The saturation field of the spin-1 Heisenberg cross-coupled ladder

Each cell n ∈ ℤ has spins aₙ and bₙ of length 1 (ħ = 1), and

H = H₀ − h Sᶻ_total, with H₀ = Σₙ [aₙ·aₙ₊₁ + bₙ·bₙ₊₁ + aₙ·bₙ + 0.5 (aₙ·bₙ₊₁ + bₙ·aₙ₊₁)].

Bracket h_sat, the least h at which the polarized state is a ground state.

Upper bounds are rounded up, after adding a tiny safety margin.

The polarized state has ⟨H₀⟩ = 3 × 1 + 2 × 0.5 × 1 = 4 per cell. A magnon (one spin lowered by a step) of momentum k costs an eigenvalue of h + T, where the Hermitian matrix T has

T_aa = −4 + 2 cos k, T_bb = −4 + 2 cos k, T_ab = 1 + cos k.

With u = cos k, det(h + T) = (h + u − 5)(h + 3u − 3). This is h(h − 4) at k = 0 and (h − 6)² at k = π. Over all k, the largest root in h occurs at k = π. Below it a magnon lowers the energy, so h_sat ≥ h₁ = 6, where det(h + T) = 3(u + 1)².

For each spin let ν = s − Sᶻ and β = S⁺/√(2s). Then, summing the quadratic form over sites, H = const + β†(h + T)β + V, with

V = Σₙ [ν(aₙ)ν(aₙ₊₁) + ν(bₙ)ν(bₙ₊₁) + ν(aₙ)ν(bₙ) + 0.5 [ν(aₙ)ν(bₙ₊₁) + ν(bₙ)ν(aₙ₊₁)] + (h − 4) ν(aₙ)(ν(aₙ) − 1)/2 + (h − 4) ν(bₙ)(ν(bₙ) − 1)/2].

Every part is nonnegative at h₁, so h_sat = h₁ exactly.

For comparison, H is the sum of the translates of

K = a₁·a₂ + b₁·b₂ + (1/2) (a₁·b₁ + a₂·b₂ + a₁·b₂ + b₁·a₂) − h[(1/2) (aᶻ₁ + aᶻ₂ + bᶻ₁ + bᶻ₂)],

whose polarized state lies below all its states with 1, 2, 3 and 4 magnons beyond h ≈ 6.00000, 5.500, 4.667 and 4.000 respectively (no larger number needs more than the highest of these), so h_sat ≤ 6.00001.

With coupling g on aₙ·bₙ₊₁ + bₙ·aₙ₊₁, the cluster a₁…b₃ confirms each h₁ as h_sat to 0.00001:

g | h₁ | reached at
−0.5 | 6 | k = π
0.25 | 6 | k = π
0.75 | 7 | k = π
1 | 8 | k = π
1.5 | 10 | k = π
2 | 12 | k = π